Critical couplings of the well (e^(−r) − e^(−4r))/r, from Birman–Schwinger traces

In the continuum in three dimensions, H = −∇² − g v(r) (ħ = 1, mass ½), with v(r) = (e^(−r) − e^(−4r))/r. Bound states with ℓ = 3 appear at couplings g₁ < g₂ < …. Bound the first two from the sums Tₙ = Σⱼ gⱼ⁻ⁿ, then repeat for ℓ = 4 and for ℓ = 5.

Bounds are rounded outwards (lower ones down, upper ones up). Percentages come from the printed numbers.

At zero energy the radial function is r³f, with f″ + 8f′/r = −g v f and f(0) = 1. It decays when the Jost function D(g) = f(∞) vanishes. Expanding f = Σ(−g)ⁿfₙ gives f₀ = 1 and fₙ₊₁(r) = ∫₀^r s v(s) [1 − (s/r)⁷] fₙ(s) ds/7, and these nested integrals were enclosed with piecewise Taylor polynomials in 0.6 s. With D = Σ(−g)ⁿdₙ:

d₁ = ∫ r v dr/7 = 3/28 ≈ 0.1071429
d₂ ≈ 0.005206345, d₃ ≈ 0.0001538983, d₄ ≈ 3.130762×10⁻⁶, d₅ ≈ 4.699644×10⁻⁸, d₆ ≈ 5.448547×10⁻¹⁰

Decimals are shown rounded, and later steps use unrounded values. D is the determinant Π(1 − g/gⱼ) of a positive kernel, so T₁ = d₁, T₂ = d₁T₁ − 2d₂, and so on by Newton's identities:

T₂ ≈ 0.011479592 − 0.010412690 ≈ 0.001066902
T₃ ≈ 0.00011431092 − 0.00055782267 + 0.00046169496 ≈ 0.00001818321
T₄ ≈ 1.94820072×10⁻⁶ − 5.55465938×10⁻⁶ + 0.00001648910580 − 0.00001252304927 ≈ 3.595979×10⁻⁷
T₅ ≈ 7.598098×10⁻⁹, T₆ ≈ 1.662451×10⁻¹⁰

Positivity means Tₙ^(−1/n) < g₁ < Tₙ₋₁/Tₙ. By Bonferroni's inequalities, the first zero of D cut off at order n is a lower bound for odd n and an upper one for even n. A validated node count gives 43.324 < g₁ < 43.325, and brackets give each printed bound's relative error, from the middle of that interval.

n | Tₙ^(−1/n) | Tₙ₋₁/Tₙ | zero at order n
1 | 9.3 (79%) | none | 9.3 (79%)
2 | 30.6 (29%) | 100.5 (132%) | none
3 | 38.0 (12%) | 58.7 (35%) | 15.7 (64%)
4 | 40.8 (5.8%) | 50.6 (17%) | none
5 | 42.0 (3.1%) | 47.4 (9.4%) | 22.6 (48%)
6 | 42.64 (1.6%) | 45.8 (5.7%) | none

Four traces also define a 2×2 Ritz problem, (T₁ − gT₂)(T₃ − gT₄) = (T₂ − gT₃)², or g² − 360.7365g + 15273.85 = 0. Its roots G₁ ≈ 48.9953 and G₂ ≈ 311.74 give g₁ ≤ 49.0, 1.3 times closer than T₃/T₄, and g₂ ≤ 312. Taking G₂⁻⁴ ≈ 1.06×10⁻¹⁰ out of T₄ raises that trace's bound from 40.8362 to g₁ ≥ 40.8392, which removes 0.12% of its error. Taking G₁⁻⁴ ≈ 1.7353×10⁻⁷ out of T₄ gives g₂ ≥ 48.1, which is 26% below the node count's g₂ ≈ 65.141.

For ℓ = 4, the kernel is [1 − (s/r)⁹]/9:
d₁ = ∫ r v dr/9 = 1/12 ≈ 0.08333333
d₂ ≈ 0.003219832, d₃ ≈ 0.00007717428, d₄ ≈ 1.295185×10⁻⁶
T₂ ≈ 0.00694444444 − 0.00643966316 ≈ 0.0005047813
T₃ ≈ 0.000042065107 − 0.000268319298 + 0.000231522837 ≈ 5.268646×10⁻⁶
T₄ ≈ 4.39053832×10⁻⁷ − 1.625310721×10⁻⁶ + 6.431189924×10⁻⁶ − 5.180740029×10⁻⁶ ≈ 6.419301×10⁻⁸
Then g² − 579.1217g + 39667.97 = 0, so 62.8 ≤ g₁ ≤ 79.4 and, from T₄, 71.1 ≤ g₂ ≤ 500.

For ℓ = 5, the kernel is [1 − (s/r)¹¹]/11:
d₁ = ∫ r v dr/11 = 3/44 ≈ 0.06818182
d₂ ≈ 0.002185746, d₃ ≈ 0.00004402442, d₄ ≈ 6.281276×10⁻⁷
T₂ ≈ 0.0046487603 − 0.0043714916 ≈ 0.0002772687
T₃ ≈ 0.0000189046828 − 0.0001490281244 + 0.0001320732717 ≈ 1.949830×10⁻⁶
T₄ ≈ 1.329429667×10⁻⁷ − 6.060388629×10⁻⁷ + 3.0016652670×10⁻⁶ − 2.5125104864×10⁻⁶ ≈ 1.605888×10⁻⁸
Then g² − 851.7322g + 86149.48 = 0, so 88.8 ≤ g₁ ≤ 117.4 and, from T₄, 98 ≤ g₂ ≤ 735.

In these two cases node counts give g₁ ≈ 68.403 and 99.147, and g₂ ≈ 94.990 and 130.51, so g₂/g₁ goes from 1.50 to 1.39 and 1.32. Bargmann's 1/T₁ now falls short of g₁ by 82% and 85%, and T₂^(−1/2) by 35% and 39%. These intervals don't order the second ℓ = 3 level and the first ℓ = 5 level, which the node count puts at g ≈ 65.141 and 99.147.